Concavity between exact solutions for a sextic potential in two dimensions

(a) A particle in two dimensions has H = −∇² + V with V = r⁶/4 + r⁴/2 − 21r²/4 (ħ²/2m = 1). E₀ is its lowest energy. Enclose E₀ using nearby potentials whose lowest states are known in closed form.
(b) As in (a), with V = 9r⁶/4 + 3r⁴/2 − 65r²/4.
(c) As in (a), with V = 4r⁶ + 2r⁴ − 87r²/4.

Bounds, including those on roots, are rounded outwards (lower ones down, upper ones up). Gaps and percentages come from the rounded numbers as printed.

(a) The ground state has no node, so work among radial states. Here ∇²ψ = ψ″ + ψ′/r, with weight r.

Let λ be the coefficient of r² in V, here −21/4. The lowest level E(λ) is a minimum of linear functions, so it is concave. With φ = e^(−r⁴/8 − r²/4),
  Hφ = [(λ + 7/4)r² + 1]φ
  H(r²φ) = [(λ + 15/4)r⁴ + 3r² − 4]φ
  H(r⁴φ) = [(λ + 23/4)r⁶ + 5r⁴ − 16r²]φ
  H(r⁶φ) = [(λ + 31/4)r⁸ + 7r⁶ − 36r⁴]φ
At λ = −2N − 7/4, H keeps polynomials of degree N in r², times φ. The N + 1 eigenfunctions so found have at most N nodes, so they are the lowest.

N = 0, λ = −7/4: E = 1.

N = 1, λ = −15/4: the matrix [[1, −4], [−2, 3]] has the characteristic polynomial (E + 1)(E − 5), with lowest root −1.

N = 2, λ = −23/4: the matrix [[1, −4, 0], [−4, 3, −16], [0, −2, 5]] has the characteristic polynomial E³ − 9E² − 25E + 97, with lowest root between −3.8812 and −3.8811.

N = 3, λ = −31/4: the matrix [[1, −4, 0, 0], [−6, 3, −16, 0], [0, −4, 5, −36], [0, 0, −2, 7]] has the characteristic polynomial (E − 7)(E³ − 9E² − 137E − 47), with lowest root between −7.7973 and −7.7972.

The chord from N = 1 to 2 lies under the curve, so E₀ ≥ (1/4)(−1) + (3/4)(−3.8812) ≥ −3.1609. The chord from N = 3 to 2, continued, lies over it: E₀ ≤ (5/4)(−3.8811) − (1/4)(−7.7973) ≤ −2.902. The chord from N = 0 to 1, continued, lies over it: E₀ ≤ (7/4)(−1) − (3/4)(1) ≤ −2.5.

A rough trial state does no better. Take ψ = (1 + 5r²)φ with φ = e^(−r²), so that ψ′/φ = 8r − 10r³. Averaging over the normalized φ², ⟨rⁿ⁺²⟩/⟨rⁿ⟩ = (n + 2)/4, so ⟨r²⟩ = 1/2, ⟨r⁴⟩ = 1/2, ⟨r⁶⟩ = 3/4, ⟨r⁸⟩ = 3/2 and ⟨r¹⁰⟩ = 15/4. Then
  norm = ⟨25r⁴ + 10r² + 1⟩ = 25/2 + 5 + 1 = 37/2
  kinetic = ⟨100r⁶ − 160r⁴ + 64r²⟩ = 75 − 80 + 32 = 27
  potential = ⟨25r¹⁰/4 + 15r⁸ − 126r⁶ − 52r⁴ − 21r²/4⟩ = 375/16 + 45/2 − 189/2 − 26 − 21/8 = −1235/16
and E₀ ≤ (27 − 1235/16)/(37/2) = −803/296 < −2.7128.

So −3.1609 ≤ E₀ ≤ −2.9020, a gap of 7.5% of the zero-point energy (3.44). Numerically (uncertified) E₀ ≈ −3.06475. On the same scale the lower bound misses it by 2.8%, and the upper bounds −2.9020, −2.5000 and −2.7128 by 4.7%, 16% and 10%.

(b) Let λ be the coefficient of r² in V, here −65/4. With φ = e^(−3r⁴/8 − r²/4),
  Hφ = [(λ + 23/4)r² + 1]φ
  H(r²φ) = [(λ + 47/4)r⁴ + 3r² − 4]φ
  H(r⁴φ) = [(λ + 71/4)r⁶ + 5r⁴ − 16r²]φ
  H(r⁶φ) = [(λ + 95/4)r⁸ + 7r⁶ − 36r⁴]φ
At λ = −6N − 23/4, H keeps polynomials of degree N in r², times φ.

N = 0, λ = −23/4: E = 1.

N = 1, λ = −47/4: the matrix [[1, −4], [−6, 3]] has the characteristic polynomial (E − 7)(E + 3), with lowest root −3.

N = 2, λ = −71/4: the matrix [[1, −4, 0], [−12, 3, −16], [0, −6, 5]] has the characteristic polynomial E³ − 9E² − 121E + 321, with lowest root between −8.8273 and −8.8272.

N = 3, λ = −95/4: the matrix [[1, −4, 0, 0], [−18, 3, −16, 0], [0, −12, 5, −36], [0, 0, −6, 7]] has the characteristic polynomial E⁴ − 16E³ − 394E² + 3088E + 11145, with lowest root between −16.5716 and −16.5715.

The chord from N = 1 to 2 lies under the curve, so E₀ ≥ (1/4)(−3) + (3/4)(−8.8273) ≥ −7.3705. The chord from N = 3 to 2, continued, lies over it: E₀ ≤ (5/4)(−8.8272) − (1/4)(−16.5716) ≤ −6.8911. The chord from N = 0 to 1, continued, lies over it: E₀ ≤ (7/4)(−3) − (3/4)(1) ≤ −6.

A rough trial state does no better. Take ψ = (1 + 9r²)φ with φ = e^(−3r²/2), so that ψ′/φ = 15r − 27r³. Averaging over the normalized φ², ⟨rⁿ⁺²⟩/⟨rⁿ⟩ = (n + 2)/6, so ⟨r²⟩ = 1/3, ⟨r⁴⟩ = 2/9, ⟨r⁶⟩ = 2/9, ⟨r⁸⟩ = 8/27 and ⟨r¹⁰⟩ = 40/81. Then
  norm = ⟨81r⁴ + 18r² + 1⟩ = 18 + 6 + 1 = 25
  kinetic = ⟨729r⁶ − 810r⁴ + 225r²⟩ = 162 − 180 + 75 = 57
  potential = ⟨729r¹⁰/4 + 162r⁸ − 1287r⁶ − 291r⁴ − 65r²/4⟩ = 90 + 48 − 286 − 194/3 − 65/12 = −2617/12
and E₀ ≤ (57 − 2617/12)/25 = −1933/300 < −6.4433.

So −7.3705 ≤ E₀ ≤ −6.8911, a gap of 7.4% of the zero-point energy (6.48). Numerically (uncertified) E₀ ≈ −7.18408. On the same scale the lower bound misses it by 2.9%, and the upper bounds −6.8911, −6.0000 and −6.4433 by 4.5%, 18% and 11%.

(c) Let λ be the coefficient of r² in V, here −87/4. With φ = e^(−r⁴/2 − r²/4),
  Hφ = [(λ + 31/4)r² + 1]φ
  H(r²φ) = [(λ + 63/4)r⁴ + 3r² − 4]φ
  H(r⁴φ) = [(λ + 95/4)r⁶ + 5r⁴ − 16r²]φ
  H(r⁶φ) = [(λ + 127/4)r⁸ + 7r⁶ − 36r⁴]φ
At λ = −8N − 31/4, H keeps polynomials of degree N in r², times φ.

N = 0, λ = −31/4: E = 1.

N = 1, λ = −63/4: the matrix [[1, −4], [−8, 3]] has the characteristic polynomial E² − 4E − 29, with lowest root 2 − √33, between −3.7446 and −3.7445.

N = 2, λ = −95/4: the matrix [[1, −4, 0], [−16, 3, −16], [0, −8, 5]] has the characteristic polynomial E³ − 9E² − 169E + 433, with lowest root between −10.6613 and −10.6612.

N = 3, λ = −127/4: the matrix [[1, −4, 0, 0], [−24, 3, −16, 0], [0, −16, 5, −36], [0, 0, −8, 7]] has the characteristic polynomial E⁴ − 16E³ − 554E² + 4176E + 21737, with lowest root between −19.8103 and −19.8102.

The chord from N = 1 to 2 lies under the curve, so E₀ ≥ (1/4)(−3.7446) + (3/4)(−10.6613) ≥ −8.9322. The chord from N = 3 to 2, continued, lies over it: E₀ ≤ (5/4)(−10.6612) − (1/4)(−19.8103) ≤ −8.3739. The chord from N = 0 to 1, continued, lies over it: E₀ ≤ (7/4)(−3.7445) − (3/4)(1) ≤ −7.3028.

A rough trial state does no better. Take ψ = φ = r³ e^(−2r²), so that ψ′/φ = 3/r − 4r. Averaging over the normalized φ², ⟨rⁿ⁺²⟩/⟨rⁿ⟩ = (n + 8)/8, so ⟨1/r²⟩ = 4/3, ⟨r²⟩ = 1, ⟨r⁴⟩ = 5/4 and ⟨r⁶⟩ = 15/8. Then
  kinetic = ⟨16r² − 24 + 9/r²⟩ = 16 − 24 + 12 = 4
  potential = ⟨4r⁶ + 2r⁴ − 87r²/4⟩ = 15/2 + 5/2 − 87/4 = −47/4
and E₀ ≤ 4 − 47/4 = −31/4 = −7.75.

So −8.9322 ≤ E₀ ≤ −8.3739, a gap of 7.3% of the zero-point energy (7.60). Numerically (uncertified) E₀ ≈ −8.71356. On the same scale the lower bound misses it by 2.9%, and the upper bounds −8.3739, −7.3028 and −7.7500 by 4.5%, 19% and 13%.